The magnetization curve of the spin-(3/2, ½, ½) Heisenberg diamond chain with bonds between its nodes

Each cell n ∈ ℤ has spins aₙ, bₙ and cₙ of lengths 3/2, ½ and ½ (ħ = 1), and

H = H₀ − h Sᶻ_total, with H₀ = Σₙ [aₙ·bₙ + aₙ·cₙ + bₙ·aₙ₊₁ + cₙ·aₙ₊₁ + 0.75 (bₙ·cₙ + aₙ·aₙ₊₁)].

Bound M, the ground state's Sᶻ per cell, for h ≥ 0.

Bounds on energies, M and h are rounded outwards (lower ones down, upper ones up). Widths come from the printed bounds.

Let e(h) be the ground-state energy per cell. At h = 3, the translates of

K = a₁·b₁ + a₁·c₁ + b₁·a₂ + c₁·a₂ + 0.75 b₁·c₁ + 0.75 a₁·a₂ − 1.5 aᶻ₁ − 1.5 aᶻ₂ − 3 bᶻ₁ − 3 cᶻ₁

add up to H. The lowest sectors of K begin at −4.761 for total Sᶻ = 0 (14 states), −5.625 for 1 (12), −5.375 for 2 (8) and −4.375 for 3 (4). So e(3) ≥ −5.625.

Below, L ≤ e comes in the same way from clusters of up to seven spins, with the best added operator that cancels between translates. These are separate certificates, which are not printed, and L(3) = −5.286 improves on the bound from K. A matrix-product state with ⟨H₀⟩ ≤ ε and magnetization m (both rounded safely) gives e ≤ U = ε − hm, rounded up. Reversing all spins shows that M ≥ 0 for h > 0. A ground state at h is a trial state at h′, so (h′ − h)M ≤ U(h) − L(h′), and the best h′ on each side gives the last column. A cluster certificate proves M = 2.5 for h > 6.501.

h | ε | m | U | L | proved M
0 | −3.1944 | 0 | −3.1944 | −3.252 | within ±0.27
0.6 | −3.0795 | 0.3061 | −3.2631 | −3.351 | 0.01 to 0.64
1.2 | −2.9457 | 0.5 | −3.5457 | −3.646 | 0.32 to 0.92
1.8 | −2.1936 | 1 | −3.9936 | −4.092 | 0.57 to 1.08
2.4 | −2.1936 | 1 | −4.5936 | −4.673 | 0.83 to 1.16
3 | −2.1936 | 1 | −5.1936 | −5.286 | 0.91 to 1.38
3.6 | −0.9882 | 1.3687 | −5.9155 | −6.02 | 1.04 to 1.64
4.2 | −0.1524 | 1.5832 | −6.8018 | −6.896 | 1.30 to 1.85
4.8 | 0.7823 | 1.791 | −7.8145 | −7.913 | 1.53 to 2.01
5.4 | 1.8643 | 2.003 | −8.9519 | −9.019 | 1.73 to 2.23
6 | 3.0571 | 2.2124 | −10.2173 | −10.292 | 1.99 to 2.35
6.6 | 4.875 | 2.5 | −11.625 | −11.625 | 2.5

The trial states stay at m ≈ 1 (2/5 of saturation) from h = 1.8 to 3, but with U − L up to 0.0984 there, M is held only loosely. The trial state at h = 1.8 has, averaged over n, ⟨aᶻₙ⟩ = 0.117, ⟨bᶻₙ⟩ = 0.442, ⟨cᶻₙ⟩ = 0.442, ⟨aₙ·bₙ⟩ = −0.135, ⟨aₙ·cₙ⟩ = −0.135, ⟨bₙ·aₙ₊₁⟩ = −0.135, ⟨cₙ·aₙ₊₁⟩ = −0.135, ⟨bₙ·cₙ⟩ = 0.250 and ⟨aₙ·aₙ₊₁⟩ = −2.457.

At h = 2.4, the rows 1.8 and 3 give (−4.092 + 4.5936)/0.6 ≤ M ≤ (−4.5936 + 5.286)/0.6. That interval depends on the cluster (a run of sites in the order a₁, b₁, c₁, a₂, …) as follows.

best of up to three clusters of each length, by the sum of both L | L(1.8) | L(3) | M(2.4) | width, as a part of saturation | time
a₁…a₂ | −4.42501 | −5.625 | 0.28 to 1.72 | 58% | 0.09 s
a₁…b₂ | −4.42501 | −5.62501 | 0.28 to 1.72 | 58% | 0.2 s
a₁…c₂ | −4.42501 | −5.62501 | 0.28 to 1.72 | 58% | 0.2 s
a₁…a₃ | −4.092 | −5.286 | 0.83 to 1.16 | 13% | 4 s

The rounded table can't prove an exactly flat plateau, but it limits how wide one can be. A state of magnetization M has ⟨H₀⟩ ≥ L + hM for every row of the first table. To be a ground state it must lie at or below every trial energy, which is possible only between the fields listed here for chosen values of M.

M | ⟨H₀⟩ ≥ | lowest h | highest h
1/2 | −3.046 | (−3.046 + 3.1944)/0.5 ≥ 0.29 | (−2.1936 + 3.046)/(1 − 0.5) ≤ 1.71
1 | −2.273 | (−2.273 + 2.9457)/(1 − 0.5) ≥ 1.34 | (−0.9882 + 2.273)/(1.3687 − 1) ≤ 3.49
3/2 | −0.596 | (−0.596 + 2.1936)/(1.5 − 1) ≥ 3.19 | (0.7823 + 0.596)/(1.791 − 1.5) ≤ 4.74